Quantum Max Cut on a 3-regular graph with 8 vertices and 12 edges, with weights

On 8 qubits, hᵢⱼ = (1 − SWAPᵢⱼ)/2 projects on a singlet. Bound the top eigenvalue λ of Σ w hᵢⱼ over the 12 edges:
w = 3 on 5–6, 7–8
w = 2 on 1–3, 2–8, 4–5, 5–7, 6–7, 6–8
w = 1 on 1–2, 1–4, 2–3, 3–4

Bounds are rounded outwards (lower ones down, upper ones up). Percentages come from the printed bounds, and the share of λ that the matching achieves is rounded down.

Any state's score bounds λ from below. A maximum cut, {1,3,5,8} | {2,4,6,7}, misses 1–3, 6–7, and scores 18/2 as a product state. Singlets on the matching 1–3, 5–6, 7–8 leave 1/4 on the other edges, and score 8 + 14/4 = 11.5.

From above, a star of d edges has Σh ≤ (d+1)/2, so the positive parts of 2⟨h⟩ − 1 form a fractional matching. Its dual, yᵢ + yⱼ ≥ w with y = 2 on {5,8} and 1 on {1,3,6,7} (0 elsewhere), gives λ ≤ (22 + 8)/2 = 15.

Squares of Hermitian operators are nonnegative, and expand by h² = h and {hᵢⱼ, hᵢₖ} = (hᵢⱼ + hᵢₖ − hⱼₖ)/2. Images are under the 4 symmetries generated by (2 4)(5 8)(6 7) and (1 3).
  (6 − 3h₂₈ − 2h₆₈ − 4h₇₈)² = 36 − 18h₂₈ − 13h₆₈ − 22h₇₈ − 3h₂₆ − 6h₂₇ − 4h₆₇, weight 6, 2 images
  (3 − 2(h₁₂ + h₁₃ + h₂₃))² = 9 − 6(h₁₂ + h₁₃ + h₂₃), weight 9, 2 images
  (3 − 2(h₅₆ + h₅₇ + h₆₇))² = 9 − 6(h₅₆ + h₅₇ + h₆₇), weight 5, 2 images
The weighted sum is ≥ 0, with constant 2×6×36 + 2×9×9 + 2×5×9 = 684. Dropping non-edges, each coefficient of −h should reach 54w:
  1–2, 1–4, 2–3, 3–4: 9×6 = 54
  1–3: 2×9×6 = 108
  2–8, 4–5: 6×18 = 108
  5–6, 7–8: 6×22 + 5×6 = 162
  5–7, 6–8: 6×13 + 5×6 = 108
  6–7: 2×6×4 + 2×5×6 = 108
So λ ≤ 684/54 < 12.6667.

Diagonalization certifies 12.39642 ≤ λ ≤ 12.39643. Measured from the lower end, the stars are 21% off and these squares 2.2%. At level k of a hierarchy, a semidefinite program finds the best sum of squares of degree-k polynomials in Paulis or swaps:
  Pauli level 1 (13 moments): λ ≤ 16.7501, 35% off
  swap level 1 (88 moments): λ ≤ 12.4448, 0.39% off
  Pauli level 2 (88 moments): λ ≤ 12.4087, 0.099% off
  swap level 1 plus products of two edges (188 moments, 0.2 s): λ ≤ 12.39643, <0.001% off

Uncertified ⟨h⟩ at swap level 1 (in brackets, the top eigenstate), for one edge of each symmetry class: 0.32 (0.25) on 1–2, 0.86 (1.00) on 1–3, 0.61 (0.59) on 2–8, 0.80 (0.82) on 5–6, 0.49 (0.50) on 5–7, 0.12 (0.05) on 6–7.

Total spin 4 scores 0. For each lower total spin S, the top eigenvalue, and its bound from swap level 1 with ⟨hS²⟩ = S(S+1)⟨h⟩ imposed:
  S = 3, irrep [7,1], dimension 8 − 1 = 7: x/2 ≈ 5.724, where x³ − 18x² + 82x − 80 = 0; bound 5.724
  S = 2, irrep [6,2], dimension 28 − 8 = 20: 9.641; bound 9.805
  S = 1, irrep [5,3], dimension 56 − 28 = 28: 12.396; bound 12.424
  S = 0, irrep [4,4], dimension 70 − 56 = 14: 12.201; bound 12.316
Only S = 1 has a bound reaching λ.

By the printed squares alone, the matching achieves 11.5/12.6667 ≥ 90.7% of λ.